Temple and Schur bounds for Mn₅ as a 5-site fragment of the square lattice

Sites 1, 2, 3, 5 are Mn⁴⁺ (s = 3/2); site 4 is Mn³⁺ (s = 2). H = Σ J Sᵢ·Sⱼ over 5 bonds (model values, cm⁻¹):
J = 20 on 1–4, 4–5
J = 11 on 2–5
J = 10 on 1–2, 2–3
Bound E(S), the lowest energy of total spin S, and find the ground state's spin.

Bounds are rounded outwards (lower ones down, upper ones up), and the squared elements w and the terms of Schur's sum are rounded up. Errors and differences come from the printed numbers.

With S(…) summing spins, H is H₀ = 20 S(1,5)·S₄ + 10 S(1,3,4,5)·S₂ plus V = −10 S₂·S₄ + S₂·S₅. If S(1,5), S(1,4,5) and S(1,3,4,5) have spins a, b and c, H₀ has Kambe's levels ε = −10 a(a+1) + 10 b(b+1) − 5 c(c+1) + 5 S(S+1) − 78.75. Piece by piece,
  −10 S₂·S₄ ≥ −10×(3/2)×2 = −30
  S₂·S₅ ≥ −(3/2)×(3/2 + 1) = −3.75
So V ≥ −30 − 3.75 = −33.75.

By Weyl, a sector's nth level is at least its nth ε − 33.75; ρ is this bound for n = 2. Its first Kambe state has ⟨H⟩ = η ≥ E, where each bond of V adds J × projection factors × the dot product of the groups it joins. V's squared elements w to other states follow from 6j symbols, and only nonzero ones are listed. Temple gives E ≥ η − Σw/(ρ − η) if η < ρ. The Schur complement gives E ≥ L if L < ρ and Σ w/(ε − 33.75 − L) ≤ η − L.

S = 1, 30 multiplets: (a, b, c) = (3, 1, 5/2) at ε = −212.5, (3, 1, 3/2) at −187.5, (3, 1, 1/2) at −172.5, (3, 2, 5/2) at −172.5, …
  η = −212.5 − 10×(−2/5)×(−21/4) + 1×(2/5)×(−21/4) = −235.6, and ρ = −221.25.
  To (3, 1, 3/2) at −187.5: w = (−10 − 1)²×27/50 = 65.34
  To (3, 2, 5/2) at −172.5: w = (−2×10 − 1)²×567/1000 < 250.05
  To (2, 1, 5/2) at −152.5: w = 3087/4000 = 0.77175
  To (2, 0, 3/2) at −147.5: w = 63/200 = 0.315
  To (3, 2, 3/2) at −147.5: w = (−2×10 − 1)²×9/500 = 7.938
  To (2, 1, 3/2) at −127.5: w = 189/2000 = 0.0945
  To (2, 2, 5/2) at −112.5: w = 567/20000 = 0.02835
  To (2, 2, 3/2) at −87.5: w = 9/10000 = 0.0009
  Temple: E ≥ −235.6 − 324.5385/14.35 ≥ −258.22, worse than Weyl's −246.25.
  Schur: L = −244.96 works, as 65.34/23.71 + 250.05/38.71 + 0.77175/58.71 + 0.315/63.71 + 7.938/63.71 + 0.0945/83.71 + 0.02835/98.71 + 0.0009/123.71 ≤ 2.7558 + 6.4596 + 0.0132 + 0.005 + 0.1246 + 0.0012 + 0.0003 + 0.0001 = 9.3598 ≤ 9.36.

S = 0, 11 multiplets: (a, b, c) = (3, 1, 3/2) at ε = −197.5, (2, 0, 3/2) at −157.5, (3, 2, 3/2) at −157.5, (2, 1, 3/2) at −137.5, …
  η = −197.5 − 10×(−4/15)×(−15/4) + 1×(4/15)×(−15/4) = −208.5, and ρ = −191.25.
  To (2, 0, 3/2) at −157.5: w = 21/16 = 1.3125
  To (3, 2, 3/2) at −157.5: w = (−2×10 − 1)²×6/5 = 529.2
  To (2, 1, 3/2) at −137.5: w = 7/40 = 0.175
  To (2, 2, 3/2) at −97.5: w = 3/50 = 0.06
  Temple: E ≥ −208.5 − 530.7475/17.25 ≥ −239.27, worse than Weyl's −231.25.
  Schur: L = −224.48 works, as 1.3125/33.23 + 529.2/33.23 + 0.175/53.23 + 0.06/93.23 ≤ 0.04 + 15.926 + 0.004 + 0.001 = 15.971 ≤ 15.98.

S = 2, 40 multiplets: (a, b, c) = (3, 1, 5/2) at ε = −192.5, (3, 2, 7/2) at −187.5, (3, 1, 3/2) at −167.5, (3, 1, 1/2) at −152.5, …
  η = −192.5 − 10×(−2/5)×(−13/4) + 1×(2/5)×(−13/4) = −206.8, and ρ = −221.25.
  To (3, 2, 7/2) at −187.5: w = (−2×10 − 1)²×24/35 = 302.4
  To (3, 1, 3/2) at −167.5: w = (−10 − 1)²×63/50 = 152.46
  To (3, 2, 5/2) at −152.5: w = (−2×10 − 1)²×1521/7000 = 95.823
  To (2, 1, 5/2) at −132.5: w = 1183/4000 < 0.2958
  To (2, 0, 3/2) at −127.5: w = 147/200 = 0.735
  To (3, 2, 3/2) at −127.5: w = (−2×10 − 1)²×21/500 = 18.522
  To (2, 2, 7/2) at −127.5: w < 0.03429
  To (2, 1, 3/2) at −107.5: w = 441/2000 = 0.2205
  To (2, 2, 5/2) at −92.5: w < 0.01087
  To (2, 2, 3/2) at −67.5: w = 21/10000 = 0.0021
  Temple fails, as η ≥ ρ.
  Schur: L = −235.2 works, as 302.4/13.95 + 152.46/33.95 + 95.823/48.95 + 0.2958/68.95 + 0.735/73.95 + 18.522/73.95 + 0.03429/73.95 + 0.2205/93.95 + 0.01087/108.95 + 0.0021/133.95 ≤ 21.678 + 4.491 + 1.958 + 0.005 + 0.01 + 0.251 + 0.001 + 0.003 + 0.001 + 0.001 = 28.399 ≤ 28.4. Weyl's −226.25 is better.

Diagonalization certifies −240.3415 ≤ E(1) ≤ −240.3414. Errors from that upper end, relative to η − E ≈ −235.6 + 240.3414 = 4.7414, with Schur and Ritz keeping the lowest Kambe states exactly:
  Weyl: ≥ −246.25 (125%)
  Temple: ≥ −258.22 (377%)
  1 state: ≥ −244.96 (97.4%), ≤ −235.6 (100%)
  2 states: ≥ −242.90 (54%), ≤ −237.17 (67%)
  4 states: ≥ −240.57 (4.8%), ≤ −240.02 (6.8%)
  5 states: ≥ −240.57 (4.8%), ≤ −240.02 (6.8%)
  9 states: ≥ −240.364 (0.48%), ≤ −240.298 (0.92%)
  16 states: ≥ −240.3416 (<0.01%), ≤ −240.3413 (<0.01%)
Second-order perturbation theory, −235.6 − 65.34/25 − 250.05/40 − 0.77175/60 − 0.315/65 − 7.938/65 − 0.0945/85 − 0.02835/100 − 0.0009/125 ≈ −244.61, is too low by 90% of η − E.

For other spins Weyl gives E(3) ≥ −196.25 from (3, 1, 5/2), E(4) ≥ −156.25 from (3, 1, 5/2), E(5) ≥ −101.25 from (3, 2, 7/2), and no less for the rest. So S = 1 is lowest, by between −226.25 + 240.3414 = 14.0914 and −208.5 + 240.3415 = 31.8415 cm⁻¹.